Three-index conditions on a few orbitals: chlorine peroxide (ClOOCl) with its Cl1–O1–O2–Cl2 dihedral at 0°, (6e, 6o)

The model geometry is C2, with these bond lengths in Å: Cl1–O1, Cl2–O2 1.78; O1–O2 1.31. Angle: Cl1–O1–O2 112°. Dihedral: Cl1–O1–O2–Cl2 −83°. From there the two halves turn rigidly about O1–O2, until the dihedral Cl1–O1–O2–Cl2 is 0°. H is the Coulomb Hamiltonian of 6 electrons in the 6 natural orbitals of a ¹A CASSCF/cc-pVDZ solution, with 22 inner orbitals (11 a, 11 b) kept full. This finite model is defined by its integrals in double precision, and its lower bounds say nothing about the continuum.

Orbitals (C2 labels; main atomic weights):
1 (a): σ(O1–O2); O 2p 97%
2 (a): mixed; O 2p 64%, Cl 3p 34%
3 (b): mixed; Cl 3p 51%, O 2p 48%
4 (b): mixed; O 2p 47%, Cl 3p 43%
5 (a): σ*(Cl–O); Cl 3p 59%, O 2p 28%
6 (b): σ*(O1–O2); O 2p 82%, O 2s 11%

The determinant Φ with occupations |222000⟩ lies at −1068.4257 hartree. E is H's lowest singlet eigenvalue, in millihartree (mEh) from there, and −E will be called the correlation energy. On which orbitals must T1 and T2′ be imposed to mend the DQG lower bound?

Energy bounds are rounded outwards (lower ones down, upper ones up). The gaps and percentages that follow come from the printed numbers.

⟨H⟩ is linear in the one- and two-electron density matrices (the moments), so its minimum under conditions that every state obeys is a lower bound, here certified in interval arithmetic. The minimizing moments are called the optimum. With annihilators a, occupations n = a†a and their total N, ⟨B†B⟩ ≥ 0 for any linear combination B of monomials aa (D), a†a† (Q) or a†a (G). For aaa (T1) or a†aa (T2), the three-electron terms cancel in ⟨B†B + BB†⟩ ≥ 0. T2′ is ⟨B†B + CC†⟩ ≥ 0, where C is of type a†aa and B adds single annihilators to it. The moments are spin-invariant, and obey the sum rules ⟨X(N − 6)⟩ = ⟨XS_z⟩ = 0 for X = 1 or a†a.

Full CI (92 ¹A functions) gives a state Ψ with the leading weights |222000⟩ 0.905, |211110⟩ 0.031, |220020⟩ 0.012, |022002⟩ 0.011, |220200⟩ 0.011, |202020⟩ 0.0071 and occupations 1.957, 1.932, 1.915, 0.077, 0.077, 0.041. Ψ proves E ≤ −129.155 and is numerically exact, so a lower bound's gap to that is its own slack. DQG gives E ≥ −138.17 in 0.1 s, a gap of 9.015 mEh, or 7.0% of the correlation energy.

Restricted to k orbitals, T1 and T2′ are matrices with one row for each operator, or k(2k² − k + 1) spin-adapted rows. The DQG optimum, with (uncertified) occupations 1.949, 1.930, 1.906, 0.078, 0.089, 0.048, violates them by over 10⁻⁵ on 4 of the 15 pairs, 16 of the 20 triples and 15 of the 15 quadruples of orbitals. An eigenvalue is the least value of a condition's mean square over B with coefficients of norm 1. Each line below adds the conditions on one of the most violated sets to DQG, or on all sets of a size at once, as separate matrices.
orbitals | rows | lowest eigenvalue | E ≥ | DQG gap closed
{3,5} | 14 | −0.0024 | −138.16 | 0.1%
{4,5} | 14 | −0.00087 | −138.17 | 0%
{1,4,6} | 48 | −0.0046 | −137.78 | 4.3%
{1,2,6} | 48 | −0.0041 | −137.83 | 3.8%
{2,3,6} | 48 | −0.0038 | −138.13 | 0.4%
{2,3,4,5} | 116 | −0.0098 | −137.23 | 10%
{1,2,4,6} | 116 | −0.0072 | −136.00 | 24%
{1,2,4,5} | 116 | −0.0063 | −138.01 | 1.8%
{1,3,5,6} | 116 | −0.0059 | −137.67 | 5.5%
all pairs | 210 | – | −138.15 | 0.2%
all triples | 960 | – | −137.41 | 8.4%
all quadruples | 1740 | – | −134.35 | 42%

Now grow the best of those quadruples, 1 [σ(O1–O2)], 2, 4 [mixed] and 6 [σ*(O1–O2)], by adding each time the orbital that exposes the lowest eigenvalue. The DQG optimum violates T1 on the set. Take B₁ = a₆↑a₄↑a₁↓ and B₂ = a₆↑a₄↓a₁↑ (braces are anticommutators).
rounded mean of | Ψ | DQG
{B₁†, B₁} = n₁↓n₄↑n₆↑ + (1−n₁↓)(1−n₄↑)(1−n₆↑) = 1 − n₁↓ − n₄↑ − n₆↑ + n₁↓n₄↑ + n₁↓n₆↑ + n₄↑n₆↑ | 0.0034 | 0.0008
{B₂†, B₂} = n₁↑n₄↓n₆↑ + (1−n₁↑)(1−n₄↓)(1−n₆↑) | 0.0028 | 0.0000
{B₁†, B₂} = [n₆↑ + (1−n₆↑)]a†₁↓a†₄↑a₄↓a₁↑ = a†₁↓a†₄↑a₄↓a₁↑ | 0.0001 | 0.0028
In the last column B₂ has a mean square of about zero, which by Cauchy–Schwarz leaves no room for such a cross term. For B = B₁ − B₂, ⟨B†B + BB†⟩ = 0.0008 + 0.0000 − 2×0.0028 = −0.0048, against 0.0060 in Ψ.
The DQG optimum violates T2′ on the set. Take B₁ = a†₂↑a₄↑a₁↑, B₂ = a†₂↑a₆↑a₁↑ and B₃ = a†₁↓a₄↓a₁↑.
rounded mean of | Ψ | DQG
{B₁†, B₁} = n₁↑(1−n₂↑)n₄↑ + (1−n₁↑)n₂↑(1−n₄↑) = n₂↑ − n₁↑n₂↑ + n₁↑n₄↑ − n₂↑n₄↑ | 0.0295 | 0.0259
{B₂†, B₂} = n₁↑(1−n₂↑)n₆↑ + (1−n₁↑)n₂↑(1−n₆↑) | 0.0049 | 0.0044
{B₃†, B₃} = n₁↑(1−n₁↓)n₄↓ + (1−n₁↑)n₁↓(1−n₄↓) | 0.0050 | 0.0033
{B₁†, B₂} = [n₁↑(1−n₂↑) − (1−n₁↑)n₂↑]a†₄↑a₆↑ = (n₁↑ − n₂↑)a†₄↑a₆↑ | 0.0102 | 0.0119
{B₁†, B₃} = −[n₁↑ + (1−n₁↑)]a†₁↓a†₄↑a₄↓a₂↑ = −a†₁↓a†₄↑a₄↓a₂↑ | −0.0021 | −0.0016
{B₂†, B₃} = −[n₁↑ + (1−n₁↑)]a†₁↓a†₆↑a₄↓a₂↑ = −a†₁↓a†₆↑a₄↓a₂↑ | −0.0014 | −0.0045
For B = B₁ − 2B₂ − B₃, the last column gives ⟨B†B + BB†⟩ = 0.0259 + 4×0.0044 + 0.0033 − 4×0.0119 + 2×0.0016 − 4×0.0045 = −0.0156, against 0.0119 in Ψ. With 116 rows on {1,2,4,6} (0.3 s), E ≥ −136.00: 24% of the DQG gap is closed.

Adding orbital 3 or 5 would expose an eigenvalue of −0.0084 or −0.0085, so 5 [σ*(Cl–O)] is next. The previous optimum violates T1 on the enlarged set. Take B₁ = a₆↑a₅↑a₂↑ and B₂ = a₆↑a₅↑a₁↑.
rounded mean of | Ψ | optimum
{B₁†, B₁} = n₂↑n₅↑n₆↑ + (1−n₂↑)(1−n₅↑)(1−n₆↑) = 1 − n₂↑ − n₅↑ − n₆↑ + n₂↑n₅↑ + n₂↑n₆↑ + n₅↑n₆↑ | 0.0120 | 0.0100
{B₂†, B₂} = n₁↑n₅↑n₆↑ + (1−n₁↑)(1−n₅↑)(1−n₆↑) | 0.0029 | 0.0024
{B₁†, B₂} = [n₅↑n₆↑ − (1−n₅↑)(1−n₆↑)]a†₂↑a₁↑ = −(1 − n₅↑ − n₆↑)a†₂↑a₁↑ | −0.0043 | −0.0066
In the last column the cross term's size exceeds the Cauchy–Schwarz limit √(0.0100×0.0024) = 0.0049. For B = B₁ + 2B₂, ⟨B†B + BB†⟩ = 0.0100 + 4×0.0024 − 4×0.0066 = −0.0068, against 0.0064 in Ψ.
The previous optimum violates T2′ on the enlarged set. Take B₁ = a†₄↓a₅↑a₂↑ and B₂ = a†₅↓a₄↑a₂↑.
rounded mean of | Ψ | optimum
{B₁†, B₁} = n₂↑(1−n₄↓)n₅↑ + (1−n₂↑)n₄↓(1−n₅↑) = n₄↓ − n₂↑n₄↓ + n₂↑n₅↑ − n₄↓n₅↑ | 0.0182 | 0.0193
{B₂†, B₂} = n₂↑n₄↑(1−n₅↓) + (1−n₂↑)(1−n₄↑)n₅↓ | 0.0211 | 0.0153
{B₁†, B₂} = −[n₂↑ + (1−n₂↑)]a†₅↑a†₅↓a₄↓a₄↑ = −a†₅↑a†₅↓a₄↓a₄↑ | −0.0166 | −0.0188
In the last column the cross term's size exceeds the Cauchy–Schwarz limit √(0.0193×0.0153) = 0.0172. For B = B₁ + B₂, ⟨B†B + BB†⟩ = 0.0193 + 0.0153 − 2×0.0188 = −0.0030, against 0.0061 in Ψ. With 230 rows on {1,2,4,5,6} (0.4 s), E ≥ −134.79: 37% of the DQG gap is closed.

Orbital 3 [mixed] comes last. The previous optimum violates T1 on the enlarged set. Take B₁ = a₅↑a₄↓a₄↑, B₂ = a₅↑a₂↓a₂↑ and B₃ = a₅↑a₃↓a₃↑.
rounded mean of | Ψ | optimum
{B₁†, B₁} = n₄↑n₄↓n₅↑ + (1−n₄↑)(1−n₄↓)(1−n₅↑) = 1 − n₄↑ − n₄↓ − n₅↑ + n₄↑n₄↓ + n₄↑n₅↑ + n₄↓n₅↑ | 0.9208 | 0.9312
{B₂†, B₂} = n₂↑n₂↓n₅↑ + (1−n₂↑)(1−n₂↓)(1−n₅↑) | 0.0183 | 0.0171
{B₃†, B₃} = n₃↑n₃↓n₅↑ + (1−n₃↑)(1−n₃↓)(1−n₅↑) | 0.0183 | 0.0148
{B₁†, B₂} = [n₅↑ + (1−n₅↑)]a†₄↑a†₄↓a₂↓a₂↑ = a†₄↑a†₄↓a₂↓a₂↑ | −0.0650 | −0.0664
{B₁†, B₃} = [n₅↑ + (1−n₅↑)]a†₄↑a†₄↓a₃↓a₃↑ = a†₄↑a†₄↓a₃↓a₃↑ | −0.1019 | −0.1053
{B₂†, B₃} = [n₅↑ + (1−n₅↑)]a†₂↑a†₂↓a₃↓a₃↑ = a†₂↑a†₂↓a₃↓a₃↑ | 0.0163 | 0.0166
For B = B₁ − 6B₂ + 10B₃, the last column gives ⟨B†B + BB†⟩ = 0.9312 + 36×0.0171 + 100×0.0148 + 12×0.0664 − 20×0.1053 − 120×0.0166 = −0.2744, against 0.1956 in Ψ.
The previous optimum violates T2′ on the enlarged set. Take B₁ = a†₄↓a₅↑a₃↑ and B₂ = a†₃↓a₃↑a₂↑.
rounded mean of | Ψ | optimum
{B₁†, B₁} = n₃↑(1−n₄↓)n₅↑ + (1−n₃↑)n₄↓(1−n₅↑) = n₄↓ − n₃↑n₄↓ + n₃↑n₅↑ − n₄↓n₅↑ | 0.0186 | 0.0164
{B₂†, B₂} = n₂↑n₃↑(1−n₃↓) + (1−n₂↑)(1−n₃↑)n₃↓ | 0.0027 | 0.0021
{B₁†, B₂} = −[n₃↑ + (1−n₃↑)]a†₃↓a†₅↑a₄↓a₂↑ = −a†₃↓a†₅↑a₄↓a₂↑ | −0.0047 | −0.0076
In the last column the cross term's size exceeds the Cauchy–Schwarz limit √(0.0164×0.0021) = 0.0059. For B = B₁ + 2B₂, ⟨B†B + BB†⟩ = 0.0164 + 4×0.0021 − 4×0.0076 = −0.0056, against 0.0106 in Ψ. With 402 rows on {1,2,3,4,5,6} (1.1 s), E ≥ −129.785: 93% of the DQG gap is closed, and 0.630 mEh (0.49% of the correlation energy) is left.

Leaving one orbital out loses part of the full gain, from DQG to T1 and T2′ on all orbitals:
orbital | occupation in Ψ | E ≥ | share of the full gain lost
1 [σ(O1–O2)] | 1.957 | −134.87 | 61%
2 [mixed] | 1.932 | −135.29 | 66%
3 [mixed] | 1.915 | −134.79 | 60%
4 [mixed] | 0.077 | −135.60 | 69%
5 [σ*(Cl–O)] | 0.077 | −134.77 | 59%
6 [σ*(O1–O2)] | 0.041 | −135.10 | 63%